Anisotropic intensity-dependent Rabi model with a Stark term: which of two sectors lies lower

A doublet (σz = ±1, σ₊ = σ₋† = |↑⟩⟨↓|) couples to an untruncated oscillator a. In units of a's quantum,
H = a†a + σz − 0.25σz a†a + 0.6(a√(a†a)σ₊ + √(a†a)a†σ₋) + 0.3(√(a†a)a†σ₊ + a√(a†a)σ₋).
E₁ is the lowest energy among the states that H connects to |0,↓⟩ (no quanta), and E₂ the same for |0,↑⟩. Enclose E₂ − E₁.

Bounds are rounded outwards (lower ones down, upper ones up), and pivots are rounded down. Gaps come from the printed numbers.

First sector. a√(a†a)σ₊ annihilates |0,↓⟩, and √(a†a)a†σ₊ and √(a†a)a†σ₋ alternately generate |0,↓⟩, |1,↑⟩, |2,↓⟩, |3,↑⟩, |4,↓⟩, …. In this chain d(n) = ⟨n|H|n⟩ and β(n) = ⟨n−1|H|n⟩², counting sites from 0.
|2j,↓⟩: d(2j) = 2j − 1 + 0.25(2j) = 2.5j − 1, β(2j) = 0.36(2j)².
|2j+1,↑⟩: d(2j+1) = (2j+1) + 1 − 0.25(2j+1) = 1.5j + 1.75, β(2j+1) = 0.09(2j+1)².
Thus d = −1, 1.75, 1.5, 3.25, 4, 4.75, 6.5, 6.25, … and β = 0, 0.09, 1.44, 0.81, 5.76, 2.25, 12.96, 4.41, ….

Second sector. a√(a†a)σ₋ annihilates |0,↑⟩, and √(a†a)a†σ₋ and √(a†a)a†σ₊ alternately generate |0,↑⟩, |1,↓⟩, |2,↑⟩, |3,↓⟩, |4,↑⟩, ….
|2j,↑⟩: d(2j) = 2j + 1 − 0.25(2j) = 1.5j + 1, β(2j) = 0.09(2j)².
|2j+1,↓⟩: d(2j+1) = (2j+1) − 1 + 0.25(2j+1) = 2.5j + 0.25, β(2j+1) = 0.36(2j+1)².
Thus d = 1, 0.25, 2.5, 2.75, 4, 5.25, 5.5, 7.75, … and β = 0, 0.36, 0.36, 3.24, 1.44, 9, 3.24, 17.64, ….

In the first sector, ψ = (50, −7, 4, −1) has Σψ² = 2566 and Σdψ² = −2500 + 85.75 + 24 + 3.25 = −2387, and the links subtract 2(350√0.09 + 28√1.44 + 4√0.81) ≥ 284.4, so ⟨H⟩ ≤ (−2387 − 284.4)/2566 ≤ −1.041. For any weight q > 0, a link can lower the energy by at most qψ(n)² + (β/q)ψ(n−1)², by a completed square. So H ≥ diag R, with R(n) = d(n) − q(n) − β(n+1)/q(n+1) and q(0) = 0. In the second sector, q(2j) = 0.25(2j) and q(2j+1) = 0.75(2j+1) give
R(2j) = 1.5j + 1 − 0.25(2j) − 0.48(2j+1) = 0.04j + 0.52,
R(2j+1) = 2.5j + 0.25 − 0.75(2j+1) − 0.36(2j+2) = 0.28j − 1.22.
Beyond site 7, R(n) ≥ R(9) = −0.1 ≥ x = −0.287, so there the pivots of H − x, eliminated inwards by p(n) = d(n) − x − β(n+1)/p(n+1), are at least q(n). From q(8) = 2, rounding down:
p(7): 8.037 − 5.76/2 → 5.157
p(6): 5.787 − 17.64/5.157 → 2.366
p(5): 5.537 − 3.24/2.366 → 4.167
p(4): 4.287 − 9/4.167 → 2.127
p(3): 3.037 − 1.44/2.127 → 2.359
p(2): 2.787 − 3.24/2.359 → 1.413
p(1): 0.537 − 0.36/1.413 → 0.282
p(0): 1.287 − 0.36/0.282 → 0.01
All are positive, so E₂ ≥ −0.287 > −1.041 ≥ E₁.

Conversely, for E₂, ψ = (23, −50, 21, −16, 8, −5, 3, −1) has Σψ² = 3825 and Σdψ² = 529 + 625 + 1102.5 + 704 + 256 + 131.25 + 49.5 + 7.75 = 3405, and the links subtract 2(1150√0.36 + 1050√0.36 + 336√3.24 + 128√1.44 + 40√9 + 15√3.24 + 3√17.64) ≥ 4476, so ⟨H⟩ ≤ (3405 − 4476)/3825 ≤ −0.28. For E₁, q(2j) = 0.8(2j) and q(2j+1) = 0.25(2j+1) give
R(2j) = 2.5j − 1 − 0.8(2j) − 0.36(2j+1) = 0.18j − 1.36,
R(2j+1) = 1.5j + 1.75 − 0.25(2j+1) − 0.45(2j+2) = 0.1j + 0.6.
Beyond site 3, R(n) ≥ R(4) = −1 ≥ x = −1.043, and from q(4) = 3.2:
p(3): 4.293 − 5.76/3.2 → 2.493
p(2): 2.543 − 0.81/2.493 → 2.218
p(1): 2.793 − 1.44/2.218 → 2.143
p(0): 0.043 − 0.09/2.143 → 0.001
Hence 0.754 ≤ E₂ − E₁ ≤ −0.28 + 1.043 = 0.763.

With more digits, and the two gaps' sum relative to the splitting of about 0.760:
last site kept | E₁ | E₂ | both gaps/splitting | decided | time
1 | [−1.18, −1.03] | [−0.94, −0.08] | 1.3 | yes | 7 ms
3 | [−1.04201, −1.04129] | [−0.66, −0.25] | 0.54 | yes | 6 ms
6 | [−1.041726, −1.041704] | [−0.38, −0.27] | 0.14 | yes | 6 ms
9 | [−1.04170960, −1.04170926] | [−0.28272, −0.28199] | 9.6e-4 | yes | 9 ms
12 | [−1.041709455, −1.041709440] | [−0.282229, −0.282179] | 6.6e-5 | yes | 10 ms
So 0.759480 ≤ E₂ − E₁ ≤ 0.759531 from the last row, against 1.25 without the coupling. The last row's upper states have ⟨a†a⟩ ≈ 0.0315 and ⟨σz⟩ ≈ −0.961, against ⟨a†a⟩ ≈ 1.21 and ⟨σz⟩ ≈ −0.446 (uncertified).

With the couplings scaled by λ:
λ | E₂ − E₁
0.25 | [1.21, 1.22]
0.5 | [1.11, 1.12]
0.75 | [0.968, 0.969]
1 | [0.759, 0.760]